The spatial extent of 4-thiouracil from density matrices under an energy cap

4-Thiouracil, C₄H₄N₂OS, is the planar ring NH–C(O)–NH–C(S)–CH–CH, numbered 1 to 6 in that order, with O7 on C2 and S8 on C4. The ring atoms lie on a circle in the yz plane, with z pointing from its centre to N1 and numbers increasing from +z towards +y, and outside bonds are radial. It has N1–C2 = 1.39, C2–N3 = 1.39, N3–C4 = 1.38, C4–C5 = 1.45, C5–C6 = 1.36, C6–N1 = 1.37, C2–O7 = 1.22, C4–S8 = 1.66, N–H = 1.01 and C–H = 1.09 Å. Ĥ is the Coulomb Hamiltonian of 10 π electrons (56 more are frozen) in 8 orbitals: π₁² π₂² π₃² π₄² π₅² of Hartree–Fock (RHF) in cc-pVDZ, and the 3 virtual π combinations closest to the STO-3G space. Its rounded integrals define a finite-basis problem, not the continuum one. Energies are in mEh, with totals counted from E(RHF) = −735.142 Eh. The Fock levels are π₁ −666 (28% on C2), π₂ −538 (37% each on N1 and N3), π₃ −516 (40% on O7), π₄ −391, π₅ −322 (58% on S8), π₆ 137 (35% on C4), π₇ 228 (44% on C2) and π₈ 359 (23% on C5). Percentages are uncertified weights of orbitals on atoms and, below, of vectors in excitations i → a of the RHF determinant (only the largest are listed).

ψ is the lowest of 1176 ¹A′ states (in Cs), and A is the spatial extent, Σr² over the 10 active electrons, about the centre of nuclear charge (in a₀²). Operators are projected on these states. Enclose ⟨A⟩ in ψ by semidefinite programs over the 1108 elements of the one- and two-electron density matrices, given the electron number N, the spin S and an upper bound U on the energy. Bounds are rounded outwards. Widths are taken from the printed bounds; other table entries, intermediate steps and diagnostics use unrounded values.

The one-electron matrix of A has the rounded eigenvalues 5.72, 6.06, 11.31, 11.55, 16.21, 16.4, 26.49, 28.01. Filling the unrounded ones from either end with 5 pairs gives A₋ = 101.7 ≤ A ≤ A₊ = 197.4. Shell by shell, RHF gives 2×13.402 (π₁) + 2×11.581 (π₂) + 2×18.852 (π₃) + 2×16.646 (π₄) + 2×21.277 (π₅) ≈ 163.5. Every state has ⟨O†O⟩ ≥ 0 for O ~ aa (D), a†a† (Q) and a†a (G), and ⟨O†O + OO†⟩ ≥ 0 for aaa (T1). For O ~ a†a that keep its spin and spatial symmetry, the eigenstate ψ also obeys 28 Brillouin equations ⟨[Ĥ, O]⟩ = 0 (B) and, being the lowest, stability, ⟨[O†, [Ĥ, O]]⟩ ≥ 0 (St). So ⟨A⟩ lies between the extremes of A over all density matrices that pass these tests and have ⟨Ĥ⟩ ≤ U; no gap is needed. With U = −59.56, from full CI, verified dual solutions give these intervals, whose widths are in units of 1.87, the distance from RHF's 163.51 to the uncertified true 161.64:
conditions | largest block | seconds | energy ≥ | ⟨A⟩ | width
D and occupations ≤ 2 | 36 | 2.3 | −3570 | [101.7, 197.4] | 51
DQ | 36 | 4.1 | −214 | [141.3, 173.1] | 17
DQG | 64 | 11 | −68.1 | [157.4, 165.6] | 4.4
DQG + B | 64 | 11 | −68.1 | [159.4, 163.3] | 2.1
DQG + T1 | 168 | 38 | −63.3 | [158.8, 164.3] | 2.9
DQG + T1 + B | 168 | 36 | −63.3 | [160.2, 162.8] | 1.4

B removes 52% of the DQG width. It cannot raise the energy bound, since the relaxed set is closed under orbital rotations. T1 takes the distance from that bound to U from 8.54 to 3.74, for which a square-root law predicts a width of 8.2×√(3.74/8.54) ≈ 5.4; it is 5.5. Keeping occupations between 0 and 2, DQG + B gives [159.2, 163.5] without D, [157.3, 164.3] without Q and [142.4, 168.5] without G.

On states of this N and S, with the squares O†O sorted by O's spin, the DQG certificates read, with rounded multipliers, A − 157.4 ⪰ 0.243(U − Ĥ) + squares, whose mean in ψ includes 54% from singlet G, 20% from singlet Q and 15% from triplet G; and 165.6 − A ⪰ 0.232(U − Ĥ) + squares, whose mean in ψ includes 49% from singlet G, 21% from triplet G and 18% from singlet Q. DQG's extreme one-electron density matrices (uncertified) differ most in:
element | of A | at the minimum | in ψ | at the maximum
π₅–π₆ | 4.51 | −0.150 | −0.060 | 0.061
π₄–π₆ | 4.27 | −0.079 | 0.011 | 0.081
π₃–π₇ | 4.72 | −0.098 | −0.038 | 0.015
π₅–π₈ | 3.52 | −0.047 | −0.005 | 0.047
The minimum has |⟨[Ĥ, O]⟩| = 80 for the rotation of π₅ into π₆, and a violated doublet T1 condition, led by a(π₅) a(π₅) a(π₈). The maximum has |⟨[Ĥ, O]⟩| = 77 for the rotation of π₃ into π₇, and a violated doublet T1 condition, led by a(π₃) a(π₄) a(π₈).

Looser caps give these intervals, beside the extremes over genuine states under the same cap:
cap U | all ¹A′ states (uncertified) | DQG | DQG + B | DQG + B + St
none | – | [101.7, 197.4] | [107.4, 189.4] | [132.2, 174.0]
0 (RHF) | [150.7, 171.8] | [149.9, 172.4] | [154.9, 165.8] | [154.9, 165.7]
−56.6 (CISD) | [159.2, 164.0] | [156.7, 166.3] | [159.1, 163.6] | [159.1, 163.6]
−59.56 (full CI) | [161.52, 161.76] | [157.4, 165.6] | [159.4, 163.3] | [159.4, 163.3]

Under the RHF cap, DQG + B gives a narrower interval than perfect knowledge of which density matrices belong to states would. With no cap, B and St leave 44% of DQG's interval, and B alone 86%. The RHF value, 163.51, is first excluded by DQG + B, and DQG + T1 + B proves that correlation in this space lowers ⟨A⟩ by 0.7 to 3.4 a₀².